Four particles on a line with contact forces, of masses 3, 2, 2 and 3

In the 1D continuum (ħ = 1), four particles with masses 3, 2, 2 and 3 have
H = p₁²/6 + p₂²/4 + p₃²/4 + p₄²/6 − 6δ(x₁₂) − δ(x₁₄) − δ(x₂₃).
E is the bottom of the spectrum at zero total momentum, with no exchange symmetry imposed. Here xᵢⱼ = xᵢ − xⱼ.

Final and intermediate bounds are rounded outwards (lower ones down, upper ones up). Percentage gaps come from the printed bounds.

1. Pairs. If the momentum k is conjugate to a separation x, the lowest level of ak² − gδ(x) is −g²/(4a). A sum of such terms is at least the sum of their minima, and repulsions can be dropped. If each particle splits its kinetic energy equally among its attractive pairs, they get a = 5/24, 1/4, 3/8, and E ≥ −(36/(5/24) + 1/(1/4) + 1/(3/8))/4 = −673/15 ≥ −44.87.

2. Local energy. The kinks of ψ = exp(−0.1(72|x₁₂| + 15|x₁₄| + 10|x₂₃|)) cancel every δ. With the particles in a given order, ψ decays along each gap at a rate that sums the coefficients across it. Let Q = Σ (change of rate at a particle)²/(its mass). With rates in units of 0.1, Hψ/ψ = −0.005Q. Up to symmetry the orders are
1234: rates 87, 25, 15; Q = 87²/3 + 62²/2 + 10²/2 + 15²/3 = 4570
1243: rates 87, 25, 10; Q = 87²/3 + 62²/2 + 15²/3 + 10²/2 = 4570
1324: rates 87, 97, 15; Q = 87²/3 + 10²/2 + 82²/2 + 15²/3 = 6010
1342: rates 87, 97, 82; Q = 87²/3 + 10²/2 + 15²/3 + 82²/2 = 6010
1423: rates 87, 72, 10; Q = 87²/3 + 15²/3 + 62²/2 + 10²/2 = 4570
1432: rates 87, 72, 82; Q = 87²/3 + 15²/3 + 10²/2 + 82²/2 = 6010
2134: rates 82, 25, 15; Q = 82²/2 + 57²/3 + 10²/2 + 15²/3 = 4570
2143: rates 82, 25, 10; Q = 82²/2 + 57²/3 + 15²/3 + 10²/2 = 4570
2314: rates 82, 72, 15; Q = 82²/2 + 10²/2 + 57²/3 + 15²/3 = 4570
2413: rates 82, 97, 10; Q = 82²/2 + 15²/3 + 87²/3 + 10²/2 = 6010
3124: rates 10, 97, 15; Q = 10²/2 + 87²/3 + 82²/2 + 15²/3 = 6010
3214: rates 10, 72, 15; Q = 10²/2 + 62²/2 + 57²/3 + 15²/3 = 3130
By Barta's inequality a worst order, 1324, gives E ≥ −0.005·6010 = −30.05.

3. The same ψ as a trial state. An order's weight is its relative multiplicity (1 unless marked) over the product of its rates:
Σ weights = 1/32625 + 1/21750 + 1/126585 + 1/691998 + 1/62640 + 1/513648 + 1/30750 + 1/20500 + 1/88560 + 1/79540 + 1/14550 + 1/10800 = 1/2700 ≤ 0.00037038,
Σ weights·Q = 4570/32625 + 4570/21750 + 6010/126585 + 6010/691998 + 4570/62640 + 6010/513648 + 4570/30750 + 4570/20500 + 4570/88560 + 6010/79540 + 6010/14550 + 3130/10800 = 457/270 ≥ 1.6925,
so E ≤ −0.005·1.6925/0.00037038 ≤ −22.84.

Result: −30.05 ≤ E ≤ −22.84. Relative to the trial state's total binding, 22.84, the gaps are 96.5% (equal shares) and 31.6% (local energy). Orders equivalent to 1324 hold 2.1% of ψ², and those equivalent to 3214, with the largest weight, hold 25.0%.

The same argument bounds each pair of fragments. Their largest Q add up to one of these values, each shown for one split:
234 and 1: 10²/2 + 10²/2 = 100
134 and 2: 15²/3 + 15²/3 = 150
124 and 3: 87²/3 + 72²/2 + 15²/3 = 5190
123 and 4: 72²/3 + 10²/2 + 82²/2 = 5140
34 and 12: 72²/3 + 72²/2 = 4320
24 and 13: 0
23 and 14: 10²/2 + 10²/2 + 15²/3 + 15²/3 = 250
So the break-up threshold is at least −0.005·5190 = −25.95, which is too low for −22.84 to prove binding.

Second case. Four particles with masses 3, 2, 3 and 2 have
H = p₁²/6 + p₂²/4 + p₃²/6 + p₄²/4 − 2δ(x₁₂) + δ(x₁₄) − δ(x₂₃) − 6δ(x₂₄).

1. Pairs. If each particle splits its kinetic energy equally among its attractive pairs, they get a = 1/4, 1/4, 1/3, and E ≥ −(4/(1/4) + 1/(1/4) + 36/(1/3))/4 = −32.

2. Local energy. The kinks of ψ = exp(−1.2(2|x₁₂| − |x₁₄| + |x₂₃| + 5|x₂₄|)) cancel every δ. With rates in units of 1.2, Hψ/ψ = −0.72Q. Up to symmetry the orders are
1234: rates 1, 5, 4; Q = 1²/3 + 4²/2 + 1²/3 + 4²/2 = 50/3
1243: rates 1, 5, 1; Q = 1²/3 + 4²/2 + 4²/2 + 1²/3 = 50/3
1324: rates 1, 2, 4; Q = 1²/3 + 1²/3 + 2²/2 + 4²/2 = 32/3
1342: rates 1, 2, 8; Q = 1²/3 + 1²/3 + 6²/2 + 8²/2 = 152/3
1423: rates 1, 7, 1; Q = 1²/3 + 6²/2 + 6²/2 + 1²/3 = 110/3
1432: rates 1, 7, 8; Q = 1²/3 + 6²/2 + 1²/3 + 8²/2 = 152/3
2134: rates 8, 5, 4; Q = 8²/2 + 3²/3 + 1²/3 + 4²/2 = 130/3
2143: rates 8, 5, 1; Q = 8²/2 + 3²/3 + 4²/2 + 1²/3 = 130/3
2314: rates 8, 7, 4; Q = 8²/2 + 1²/3 + 3²/3 + 4²/2 = 130/3
2413: rates 8, 2, 1; Q = 8²/2 + 6²/2 + 1²/3 + 1²/3 = 152/3
3124: rates 1, 2, 4; Q = 1²/3 + 1²/3 + 2²/2 + 4²/2 = 32/3
3214: rates 1, 7, 4; Q = 1²/3 + 6²/2 + 3²/3 + 4²/2 = 88/3
By Barta's inequality a worst order, 1342, gives E ≥ −0.72·(152/3) = −36.48.

3. The same ψ as a trial state.
Σ weights = 1/20 + 1/5 + 1/8 + 1/16 + 1/7 + 1/56 + 1/160 + 1/40 + 1/224 + 1/16 + 1/8 + 1/28 = 6/7 ≤ 0.85715,
Σ weights·Q = (50/3)/20 + (50/3)/5 + (32/3)/8 + (152/3)/16 + (110/3)/7 + (152/3)/56 + (130/3)/160 + (130/3)/40 + (130/3)/224 + (152/3)/16 + (32/3)/8 + (88/3)/28 = 460/21 ≥ 21.904,
so E ≤ −0.72·21.904/0.85715 ≤ −18.39.

Result: −32 ≤ E ≤ −18.39. Relative to the trial state's total binding, 18.39, the gaps are 74.0% (equal shares) and 98.4% (local energy). Orders equivalent to 1342 hold 7.3% of ψ², and those equivalent to 1243, with the largest weight, hold 23.3%.

The same argument bounds each pair of fragments. Their largest Q (0 for one without attraction) add up to one of these values, each shown for one split:
234 and 1: 6²/2 + 1²/3 + 5²/2 = 185/6
134 and 2: 0
124 and 3: 1²/3 + 6²/2 + 7²/2 = 257/6
123 and 4: 2²/3 + 1²/3 + 3²/2 = 37/6
34 and 12: 2²/3 + 2²/2 = 10/3
24 and 13: 5²/2 + 5²/2 = 25
23 and 14: 1²/2 + 1²/3 = 5/6
So the break-up threshold is at least −0.72·(257/6) = −30.84, which is too low for −18.39 to prove binding.

Third case. Four particles with masses 2, 3, 3 and 2 have
H = p₁²/4 + p₂²/6 + p₃²/6 + p₄²/4 − 2δ(x₁₂) − 4δ(x₁₃) − 4δ(x₂₃) − δ(x₂₄) − 3δ(x₃₄).

1. Pairs. If each particle splits its kinetic energy equally among its attractive pairs, they get a = 13/72, 13/72, 1/9, 13/72, 13/72, and E ≥ −(4/(13/72) + 16/(13/72) + 16/(1/9) + 1/(13/72) + 9/(13/72))/4 = −1008/13 ≥ −77.54.

2. Local energy. The kinks of ψ = exp(−1.2(2|x₁₂| + 4|x₁₃| + 5|x₂₃| + |x₂₄| + 3|x₃₄|)) cancel every δ. With rates in units of 1.2, Hψ/ψ = −0.72Q. Up to symmetry the orders are
1234: rates 6, 10, 4; Q = 6²/2 + 4²/3 + 6²/3 + 4²/2 = 130/3
1243: rates 6, 10, 12; Q = 6²/2 + 4²/3 + 2²/2 + 12²/3 = 220/3
1324: rates 6, 10, 4; Q = 6²/2 + 4²/3 + 6²/3 + 4²/2 = 130/3
1342: rates 6, 10, 8; Q = 6²/2 + 4²/3 + 2²/2 + 8²/3 = 140/3
1423: rates 6, 10, 12; Q = 6²/2 + 4²/2 + 2²/3 + 12²/3 = 226/3
1432: rates 6, 10, 8; Q = 6²/2 + 4²/2 + 2²/3 + 8²/3 = 146/3
2134: rates 8, 10, 4; Q = 8²/3 + 2²/2 + 6²/3 + 4²/2 = 130/3
2143: rates 8, 10, 12; Q = 8²/3 + 2²/2 + 2²/2 + 12²/3 = 220/3
2314: rates 8, 10, 4; Q = 8²/3 + 2²/3 + 6²/2 + 4²/2 = 146/3
2413: rates 8, 10, 12; Q = 8²/3 + 2²/2 + 2²/2 + 12²/3 = 220/3
3124: rates 12, 10, 4; Q = 12²/3 + 2²/2 + 6²/3 + 4²/2 = 70
3214: rates 12, 10, 4; Q = 12²/3 + 2²/3 + 6²/2 + 4²/2 = 226/3
By Barta's inequality a worst order, 1423, gives E ≥ −0.72·(226/3) = −54.24.

3. The same ψ as a trial state.
Σ weights = 1/240 + 1/720 + 1/240 + 1/480 + 1/720 + 1/480 + 1/320 + 1/960 + 1/320 + 1/960 + 1/480 + 1/480 = 1/36 ≤ 0.027778,
Σ weights·Q = (130/3)/240 + (220/3)/720 + (130/3)/240 + (140/3)/480 + (226/3)/720 + (146/3)/480 + (130/3)/320 + (220/3)/960 + (146/3)/320 + (220/3)/960 + 70/480 + (226/3)/480 = 163/108 ≥ 1.5092,
so E ≤ −0.72·1.5092/0.027778 ≤ −39.11.

Result: −54.24 ≤ E ≤ −39.11. Relative to the trial state's total binding, 39.11, the gaps are 98.3% (equal shares) and 38.7% (local energy). Orders equivalent to 1423 hold 5.0% of ψ², and those equivalent to 1234, with the joint largest weight, hold 15.0%.

The same argument bounds each pair of fragments. Their largest Q add up to one of these values, each shown for one split:
234 and 1: 6²/3 + 2²/2 + 8²/3 = 106/3
134 and 2: 4²/2 + 3²/2 + 7²/3 = 173/6
124 and 3: 2²/2 + 1²/2 + 3²/3 = 11/2
123 and 4: 6²/2 + 3²/3 + 9²/3 = 48
34 and 12: 3²/3 + 3²/2 + 2²/2 + 2²/3 = 65/6
24 and 13: 1²/3 + 1²/2 + 4²/2 + 4²/3 = 85/6
23 and 14: 5²/3 + 5²/3 = 50/3
So the break-up threshold is at least −0.72·48 = −34.56, and the cluster is bound by at least 4.55.